Temple's bound for the bare nuclei of B₂H₆ with one electron, B₂H₆¹⁵⁺

Nucleus 1 (charge 5) is at (0,0,1.65); nucleus 2 (charge 5) is at (0,0,−1.65); nuclei 3,4 (charge 1) are at height z = 0, 1.85 from the z axis, at azimuths 90° and 270°; nuclei 5,6 (charge 1) are at height z = 2.75, 1.95 from the z axis, at azimuths 0° and 180°; nuclei 7,8 (charge 1) are at height z = −2.75, 1.95 from the z axis, at azimuths 0° and 180°. They are held fixed. An electron in ℝ³, at distances r₁, …, r₈ from them, has H = −½Δ − 5/r₁ − 5/r₂ − 1/r₃ − … − 1/r₈ in atomic units. We enclose its ground energy E from a trial function's mean ⟨H⟩ and variance σ².

Bounds are rounded outwards (lower ones down, upper ones up), and gaps come from the printed numbers. Each basis's ⟨H⟩ and Eckart's numerator are rounded up, and ρ and Eckart's denominator down.

The point group D₂h makes the sites within {1,2}, {3,4} and {5–8} equivalent. The distances, which the sums use unrounded, are
site | to 1 | to 2 | to 3 | to 4 | to 5 | to 6 | to 7 | to 8 | others' charge/distance, summed | ⟨H⟩ in its 1s orbital
1 | 0 | 3.3 | 2.48 | 2.48 | 2.24 | 2.24 | 4.81 | 4.81 | 3.63 | −16.1
3 | 2.48 | 2.48 | 0 | 3.7 | 3.85 | 3.85 | 3.85 | 3.85 | 5.34 | −5.74
5 | 2.24 | 4.81 | 3.85 | 3.85 | 0 | 3.9 | 5.5 | 6.74 | 4.38 | −4.79

The ground state has no node, so the group leaves it unchanged, and all trial functions below are invariant too. If ρ is at most the next level of that symmetry, then ⟨(H−E)(H−ρ)⟩ ≥ 0, so E ≥ ⟨H⟩ − σ²/(ρ − ⟨H⟩) once ⟨H⟩ < ρ. Birman–Schwinger with N Sturmian shells on each of the 8 sites and a bounded tail certifies these floors under the first three such levels:
N | lowest | second | third | time
2 | −37.6 | −19.1 | −19.1 | 50 ms
4 | −26.0 | −11.1 | −11.1 | 40 ms
6 | −21.6 | −8.65 | −8.44 | 70 ms
8 | −19.4 | −7.97 | −7.40 | 0.2 s
12 | −17.5 | −7.60 | −6.80 | 4.5 s
15 | −16.91 | −7.515 | −6.662 | 6.2 s
So take ρ = −7.52.

As a first trial function u, add up
2e^(−2rᵢ²) + 10e^(−10rᵢ²) + 8e^(−60rᵢ²) for i = 1,2.
With T = −½Δ and V = T − H, normalized u has ⟨T⟩ = 11.75, ⟨V⟩ = 27.71, ‖Tu‖² = 481, 2⟨Tu,Vu⟩ = 1364 and ⟨V²⟩ = 1282. So ⟨H⟩ is in [−15.97, −15.96] and σ² = ‖Hu‖² − ⟨H⟩² ≈ 481 − 1364 + 1282 − 255, from unrounded integrals, is at most 145, which gives E ≥ −15.97 − 145/8.44 ≥ −33.2.

Now give each site Gaussians with exponents 0.5×2.5ʲ, j = 0–31 for s, 1–10 for p, 1–6 for d and 2–4 for f, and keep their combinations of that symmetry; the interval integrals take 20 s. Temple uses the Ritz vector, and Lehmann's bound is Temple's maximized over the basis, which grows in j or in angular momentum, whichever gives the smaller σ². The split is the percentage of σ² within 0.025 of a site, from 0.025 to 0.25, and beyond 0.25 (uncertified).
basis | size | ⟨H⟩ | σ² ≤ | split | Temple | Lehmann | its gap/(−E)
s, j≤3 | 12 | −14.78 | 150 | 38/54/8 | −35.5 | −21.0 | 39%
s, j≤6 | 21 | −16.08 | 122 | 87/13/<1 | −30.4 | −20.4 | 27%
s, j≤10 | 33 | −16.13 | 24.9 | 99/1/<1 | −19.1 | −18.0 | 12%
s, j≤15 | 48 | −16.130 | 2.62 | 99/<1/1 | −16.44 | −16.42 | 1.8%
s, j≤20 | 63 | −16.1308 | 0.280 | 95/<1/5 | −16.164 | −16.163 | 0.20%
s, j≤25 | 78 | −16.13085 | 0.0416 | 65/4/31 | −16.1357 | −16.1356 | 0.029%
s, j≤31 | 96 | −16.13085 | 0.0167 | 11/10/79 | −16.1328 | −16.1328 | 0.012%
sp, j≤31 | 136 | −16.131959 | 0.00414 | 45/8/47 | −16.13244 | −16.13240 | 0.0027%
spd, j≤31 | 178 | −16.131976 | 0.00389 | 49/8/43 | −16.13243 | −16.13239 | 0.0026%
spdf, j≤31 | 202 | −16.131978 | 0.00385 | 49/8/43 | −16.13243 | −16.13239 | 0.0026%
In the last row Temple's bound is 0.00385/8.61 ≈ 0.00045 under ⟨H⟩, and beats the Sturmian floor −16.91.

Raising the top exponent from 4768 to 465661 divides σ² by 9.5 and lifts Temple's bound by 2.7, while the unrounded ⟨H⟩ moves by 0.0002. In the row s, j≤3, Lehmann's vector cuts Temple's error, measured from −16.131978, 4.0-fold although only 28% of it is the wanted state; 35% is the last row's second Ritz state, at −7.33.

Leaving out some of the 202 functions moves the two unrounded bounds as follows:
left out | ⟨H⟩ rises by | Lehmann falls by
j>10 | 0.00020 | 1.6
exponents up to 1.25 | 0.0069 | 0.0019
p | 0.0011 | 0.00031
d | 1.7×10⁻⁵ | 1.2×10⁻⁵
f | 1.7×10⁻⁶ | 1.9×10⁻⁶
those on {1,2} | 9.7 | no bound is left
those on {3,4} | 1.9×10⁻⁷ | 4.5×10⁻⁷
those on {5–8} | 4.3×10⁻⁷ | 5.3×10⁻⁷

The second level's floor from N = 2, −19.1, is under E itself and can't serve as ρ. With ρ = −11.1 from N = 4, Temple's last gap would be 0.00077 in place of 0.00045. Lehmann's method with two levels under ρ = −6.67 gives E ≥ −16.13235. Its floor for the second level of this symmetry is no better than the Sturmian one, which, with the second Ritz value, puts that level in [−7.52, −7.32], which is [8.61, 8.82] above E. By Eckart's inequality, at most (⟨H⟩ − E)/(ρ − E) ≤ 0.00038/8.61 ≤ 4.5×10⁻⁵ of the last Ritz vector's squared norm lies outside the true state. Altogether −16.13235 ≤ E ≤ −16.131978.